Four estimates tested against bounds for the three-state quantum Potts model on a triangle with a tail

The bonds ⟨ij⟩ are 1–2, 1–3, 2–3, 3–4. Each site has one of three colours. A bond with equal colours has energy J, and each change of one site's colour has amplitude −h. On which side of the lowest eigenvalue E₀ do the usual estimates from three moments of a state φ fall?
  J = 2; h = 3; φ is built from a configuration of lowest energy

Bounds are rounded outwards (lower ones down, upper ones up), while estimates and Ritz values are rounded to the nearest. Percentages come from the rounded numbers as printed.

No off-diagonal element is positive, so by Perron–Frobenius some ground state is nonnegative and has every symmetry. Up to the site permutation (1 2), and renaming the colours, the amplitudes (with their weights) are ψ₁ on AAAA (3), ψ₂ on AAAB (6), ψ₃ on AABA (6), ψ₄ on AABB (6), ψ₅ on AABC (6), ψ₆ on ABAA (12), ψ₇ on ABAB (12), ψ₈ on ABAC (12), ψ₉ on ABCA (12), ψ₁₀ on ABCC (6). The weight w counts the configurations that share an amplitude. H is symmetric for the squared norm Σ wψ², and ⟨H⟩ = Σ wψ(Hψ)/Σ wψ². On the amplitudes, H acts as
  (Hψ)₁ = 8ψ₁ − 6ψ₂ − 6ψ₃ − 12ψ₆
  (Hψ)₂ = −3ψ₁ + 3ψ₂ − 3ψ₄ − 3ψ₅ − 6ψ₇ − 6ψ₈
  (Hψ)₃ = −3ψ₁ − ψ₃ − 3ψ₄ − 3ψ₅ − 6ψ₇ − 6ψ₉
  (Hψ)₄ = −3ψ₂ − 3ψ₃ + 4ψ₄ − 6ψ₅ − 6ψ₆ − 6ψ₁₀
  (Hψ)₅ = −3ψ₂ − 3ψ₃ − 6ψ₄ + 2ψ₅ − 6ψ₈ − 6ψ₉
  (Hψ)₆ = −3ψ₁ − 3ψ₄ + ψ₆ − 6ψ₇ − 3ψ₈ − 3ψ₉ − 3ψ₁₀
  (Hψ)₇ = −3ψ₂ − 3ψ₃ − 6ψ₆ + 2ψ₇ − 6ψ₈ − 6ψ₉
  (Hψ)₈ = −3ψ₂ − 3ψ₅ − 3ψ₆ − 6ψ₇ − ψ₈ − 3ψ₉ − 3ψ₁₀
  (Hψ)₉ = −3ψ₃ − 3ψ₅ − 3ψ₆ − 6ψ₇ − 3ψ₈ − 3ψ₉ − 3ψ₁₀
  (Hψ)₁₀ = −6ψ₄ − 6ψ₆ − 6ψ₈ − 6ψ₉ + 2ψ₁₀

φ = (0, 0, 0, 0, 0, 0, 0, 0, 1, 0) has Hφ = (0, 0, −6, 0, −6, −3, −6, −3, −3, −6) and H²φ = (72, 72, 78, 108, 42, 69, 60, 93, 117, 42). Its means of H, H² and H³ are −36/12, 1404/12, −20196/12, so its energy is η = −3, with variance σ² = 108 and third central moment κ = −684. In the span of φ and Hφ, the Ritz values are η + y ± √(y² + σ²) with y = κ/(2σ²), here −37/6 ± √(361/36 + 108) ≈ −17.031, 4.697, and φ's squared overlap with the lower state is p = [1 + y/√(y² + σ²)]/2 ≈ 0.354.

For any positive ψ, the lowest level is a weighted average of the entry-by-entry ratios Hψ/ψ, as the overlap of ψ with that nonnegative ground state shows. So the least ratio is a lower bound (Barta), while ⟨H⟩ is an upper bound. ψ = (39, 43, 53, 48, 53, 48, 53, 53, 59, 53) gives Hψ = (−840, −927, −1145, −1020, −1142, −1026, −1142, −1139, −1275, −1142), with ratios of about −21.54, −21.56, −21.60, −21.25, −21.55, −21.375, −21.55, −21.49, −21.61, −21.55. The least gives E₀ ≥ −1275/59 ≥ −21.6102, and ⟨H⟩ = (−98280 − 239166 − 364110 − 293760 − 363156 − 590976 − 726312 − 724404 − 902700 − 363156)/(4563 + 11094 + 16854 + 13824 + 16854 + 27648 + 33708 + 33708 + 41772 + 16854) ≤ −21.5143.

Hence −21.6102 ≤ E₀ ≤ −21.5143, a gap of 0.45% of the trial energy's depth below the best unsymmetrized configuration (at 0). Numerically (uncertified) E₀ ≈ −21.5149, so the lower bound has over 99% of the slack.

Set against that enclosure, the estimates from φ (with the Ritz values and p unrounded) are
  Weinstein, η − σ: −13.392, above E₀
  Temple, η − σ²/(β − η) with the upper Ritz value for β: −17.031, above E₀
  Davidson, which multiplies the lower Ritz value's gain on η by 2 − p: −26.091, below E₀
  connected moments, η − σ⁴/κ: 14.053, above E₀
Temple's formula has returned the lower Ritz value, an upper bound: it needs a β that is at most the second level. Weinstein's interval η ± σ always holds some level, but here not the lowest.